Density-matrix bounds for HSO⁺ as the S–O bond stretches, (8e, 7o)

The model geometry is Cs, with these bond lengths in Å: S–O 1.45; S–H 1.40. Angle: H–S–O 104°. From there S–O is set to r = 1.2, 1.45, 1.7, 2.1 and 2.5 Å, the pieces moving rigidly. At each point H is the Coulomb Hamiltonian of 8 electrons in the 7 natural orbitals of a ¹A′ CASSCF/cc-pVDZ solution, with 8 inner orbitals (7 a′, 1 a″) kept full. This finite model is defined by its integrals in double precision, and its lower bounds say nothing about the continuum.

Orbitals at 1.45 Å (Cs labels; main atomic weights; outer means beyond the valence shells):
1 (a′): mainly s; O 2s 67%, S 3p 13%
2 (a′): O 2p
3 (a′): σ(S–O); O 2p 67%, S 3p 29%
4 (a″): π(S–O); O 2p 56%, S 3p 42%
5 (a″): π*(S–O); S 3p 53%, O 2p 43%
6 (a′): σ*(S–O); S 3p 42%, O 2p 24%, non-valence 15%
7 (a′): outer O p

E(r) is H's lowest singlet eigenvalue, in millihartree (mEh) from −472.544 hartree. The correlation energy will mean its depth below the restricted Hartree–Fock solution of H that is reached from Φ, the closed-shell determinant of these orbitals with most weight in that state. How do the lower bounds hold up along this path, and do MP2 or coupled cluster fall below them?

Energy bounds are rounded outwards (lower ones down, upper ones up), and MP2, CCSD and CCSD(T) energies towards E. The bounds' gaps, and the percentages that follow, come from the printed numbers.

⟨H⟩ is linear in the one- and two-electron density matrices (the moments), so its minimum under conditions that every state obeys is a lower bound, here certified in interval arithmetic. The minimizing moments are called the optimum. With annihilators a, occupations n = a†a and their total N, ⟨B†B⟩ ≥ 0 for any linear combination B of monomials aa (D), a†a† (Q) or a†a (G). For aaa (T1) or a†aa (T2), the three-electron terms cancel in ⟨B†B + BB†⟩ ≥ 0. The moments are spin-invariant, and obey the sum rules ⟨X(N − 8)⟩ = ⟨XS_z⟩ = 0 for X = 1 or a†a.

Full CI gives the trial state Ψ (¹A′), which is numerically exact, so the gaps below are the lower bounds' own slack.
r | natural occupations | weight of Φ | correlation energy | E ≤
1.2 Å | 2.00 1.98 1.98 1.96 0.04 0.02 0.02 | 0.96 | 101 | 18.002
1.45 Å | 2.00 1.98 1.97 1.91 0.09 0.03 0.02 | 0.93 | 134 | −134.683
1.7 Å | 1.99 1.98 1.94 1.80 0.20 0.06 0.02 | 0.86 | 173 | −108.829
2.1 Å | 2.00 1.98 1.79 1.48 0.53 0.21 0.01 | 0.66 | 211 | −38.623
2.5 Å | 2.00 1.99 1.48 1.16 0.84 0.52 0.01 | 0.40 | 204 | −10.222

Lower bounds, with each gap as a share of the correlation energy:
r | DQ | DQG | DQG+T1 | DQG+T1+T2
1.2 Å | −450 (463%) | 13.88 (4.1%) | 15.70 (2.3%) | 17.755 (0.24%)
1.45 Å | −783 (484%) | −141.57 (5.1%) | −138.96 (3.2%) | −135.196 (0.38%)
1.7 Å | −882 (447%) | −119.72 (6.3%) | −115.78 (4.0%) | −109.860 (0.60%)
2.1 Å | −941 (428%) | −51.52 (6.1%) | −47.04 (4.0%) | −40.528 (0.90%)
2.5 Å | −985 (478%) | −19.37 (4.5%) | −15.59 (2.6%) | −11.577 (0.66%)
mean seconds | 0.08 | 0.1 | 0.3 | 1.8

Next is the DQG optimum, uncertified. An eigenvalue is the least value of a condition's mean square over B with coefficients of norm 1 (– if above −10⁻⁵).
r | DQG gap | largest difference from Ψ's occupations | T1 eigenvalue | T2 eigenvalue | gap closed by T1
1.2 Å | 4.122 | 0.0049 | −0.0022 | −0.0031 | 44%
1.45 Å | 6.887 | 0.013 | −0.0041 | −0.0069 | 38%
1.7 Å | 10.891 | 0.023 | −0.0099 | −0.017 | 36%
2.1 Å | 12.897 | 0.077 | −0.025 | −0.038 | 35%
2.5 Å | 9.148 | 0.044 | −0.047 | −0.072 | 41%

At 1.45 Å, Ψ has the leading weights |2222000⟩ 0.929, |2220200⟩ 0.032, |2211110⟩ 0.013 (digits are occupations of that point's natural orbitals, in order). The DQG optimum violates T2, for example on orbitals 2 [O 2p], 6 [σ*(S–O)] and 7 [outer O p]. For B = a†₆↑a₇↑a₂↑ (braces are anticommutators), {B†, B} = n₂↑(1−n₆↑)n₇↑ + (1−n₂↑)n₆↑(1−n₇↑) = n₆↑ − n₂↑n₆↑ + n₂↑n₇↑ − n₆↑n₇↑ has the mean 0.0009 in Ψ, but −0.0011 in that optimum. Alone, this inequality gives E ≥ −141.49, closing 1.2% of the gap.

That optimum also violates T1, for example on orbitals 2 [O 2p], 3 [σ(S–O)] and 7 [outer O p]. For B = a₇↑a₃↓a₂↑, {B†, B} = n₂↑n₃↓n₇↑ + (1−n₂↑)(1−n₃↓)(1−n₇↑) = 1 − n₂↑ − n₃↓ − n₇↑ + n₂↑n₃↓ + n₂↑n₇↑ + n₃↓n₇↑ has the mean 0.0006 in Ψ, but −0.0013 in that optimum. Alone, this inequality gives E ≥ −141.52, closing 0.7% of the gap.

At 2.1 Å, where the DQG gap is largest in mEh, Ψ has the leading weights |2222000⟩ 0.658, |2220200⟩ 0.201, |2211110⟩ 0.053. The DQG optimum violates T2, for example on orbitals 3 [σ(S–O)], 4 [π(S–O)] and 6 [σ*(S–O)]. Take B₁ = a†₄↑a₆↑a₃↑ and B₂ = a†₄↓a₆↓a₃↑.
rounded mean of | Ψ | DQG
{B₁†, B₁} = n₃↑(1−n₄↑)n₆↑ + (1−n₃↑)n₄↑(1−n₆↑) = n₄↑ − n₃↑n₄↑ + n₃↑n₆↑ − n₄↑n₆↑ | 0.029 | 0.003
{B₂†, B₂} = n₃↑(1−n₄↓)n₆↓ + (1−n₃↑)n₄↓(1−n₆↓) | 0.004 | 0.001
{B₁†, B₂} = −[n₃↑ + (1−n₃↑)]a†₄↓a†₆↑a₆↓a₄↑ = −a†₄↓a†₆↑a₆↓a₄↑ | 0.001 | −0.014
In the last column the cross term's size exceeds the Cauchy–Schwarz limit √(0.003×0.001) = 0.002. For B = B₁ + B₂, ⟨B†B + BB†⟩ = 0.003 + 0.001 − 2×0.014 = −0.024, against 0.035 in Ψ. Alone, this 2×2 block gives E ≥ −51.22, closing 2.3% of the gap.

That optimum also violates T1, for example on orbitals 3 [σ(S–O)], 5 [π*(S–O)] and 6 [σ*(S–O)]. Take B₁ = a₆↑a₅↓a₃↑ and B₂ = a₆↑a₅↑a₃↓.
rounded mean of | Ψ | DQG
{B₁†, B₁} = n₃↑n₅↓n₆↑ + (1−n₃↑)(1−n₅↓)(1−n₆↑) = 1 − n₃↑ − n₅↓ − n₆↑ + n₃↑n₅↓ + n₃↑n₆↑ + n₅↓n₆↑ | 0.028 | 0.006
{B₂†, B₂} = n₃↓n₅↑n₆↑ + (1−n₃↓)(1−n₅↑)(1−n₆↑) | 0.003 | 0.004
{B₁†, B₂} = [n₆↑ + (1−n₆↑)]a†₃↑a†₅↓a₅↑a₃↓ = a†₃↑a†₅↓a₅↑a₃↓ | −0.001 | 0.013
In the last column the cross term's size exceeds the Cauchy–Schwarz limit √(0.006×0.004) = 0.005. For B = B₁ − B₂, ⟨B†B + BB†⟩ = 0.006 + 0.004 − 2×0.013 = −0.016, against 0.033 in Ψ. Alone, this 2×2 block gives E ≥ −51.37, closing 1.2% of the gap.

At 2.5 Å, Ψ has the leading weights |2222000⟩ 0.403, |2220200⟩ 0.258, |2211110⟩ 0.146. The DQG optimum violates T2, for example on orbitals 3 [σ(S–O)], 4 [π(S–O)], 5 [π*(S–O)] and 6 [σ*(S–O)]. Take B₁ = a†₅↓a₆↓a₆↑ and B₂ = a†₄↑a₆↑a₃↑.
rounded mean of | Ψ | DQG
{B₁†, B₁} = (1−n₅↓)n₆↑n₆↓ + n₅↓(1−n₆↑)(1−n₆↓) = n₅↓ − n₅↓n₆↑ − n₅↓n₆↓ + n₆↑n₆↓ | 0.361 | 0.438
{B₂†, B₂} = n₃↑(1−n₄↑)n₆↑ + (1−n₃↑)n₄↑(1−n₆↑) | 0.097 | 0.021
{B₁†, B₂} = −[n₆↑ + (1−n₆↑)]a†₄↑a†₆↓a₅↓a₃↑ = −a†₄↑a†₆↓a₅↓a₃↑ | −0.182 | −0.148
In the last column the cross term's size exceeds the Cauchy–Schwarz limit √(0.438×0.021) = 0.096. For B = B₁ + 3B₂, ⟨B†B + BB†⟩ = 0.438 + 9×0.021 − 6×0.148 = −0.261, against 0.142 in Ψ. Alone, this 2×2 block, the better of two tried, gives E ≥ −18.88, closing 5.4% of the gap.

MP2, CCSD (iterated from the CISD amplitudes) and CCSD(T) are floating-point values for the same H, on the restricted Hartree–Fock solution that Φ relaxes to. A value below a lower bound is marked with the first rung that shows it. A – means that the method was not run, the reference being too poor, or did not converge. A ? means that the printed bounds do not decide. Unmarked values lie above E.
r | HOMO–LUMO gap (hartree) | MP2 | CCSD | CCSD(T)
1.2 Å | 0.92 | 21.4 | 18.68 | 18.52
1.45 Å | 0.68 | −134.19 | −132.73 | −133.25
1.7 Å | 0.48 | −109.77 ? | −103.8 | −106.0
2.1 Å | 0.42 | 114.2 | −21.1 | −134.2 < DQG
2.5 Å | 0.39 | 166.6 | – | –
CCSD(T) is below this H's exact energy at 2.1 Å, by at least −40.528 − (−134.2) = 93.672 mEh (44% of the correlation energy).

One point's lower bound and another's upper bound enclose E(2.5 Å) − E(1.45 Å), which the trial energies put at 124.461.
conditions | at least | at most | width over that
DQG | −19.37 − (−134.683) = 115.313 | −10.222 − (−141.57) = 131.348 | 13%
DQG+T1 | −15.59 − (−134.683) = 119.093 | −10.222 − (−138.96) = 128.738 | 7.7%
DQG+T1+T2 | −11.577 − (−134.683) = 123.106 | −10.222 − (−135.196) = 124.974 | 1.5%
DQG proves that 1.45 Å is the lowest of these points in this orbital space, whereas DQ cannot rule out 1.2 Å, 1.7 Å, 2.1 Å or 2.5 Å.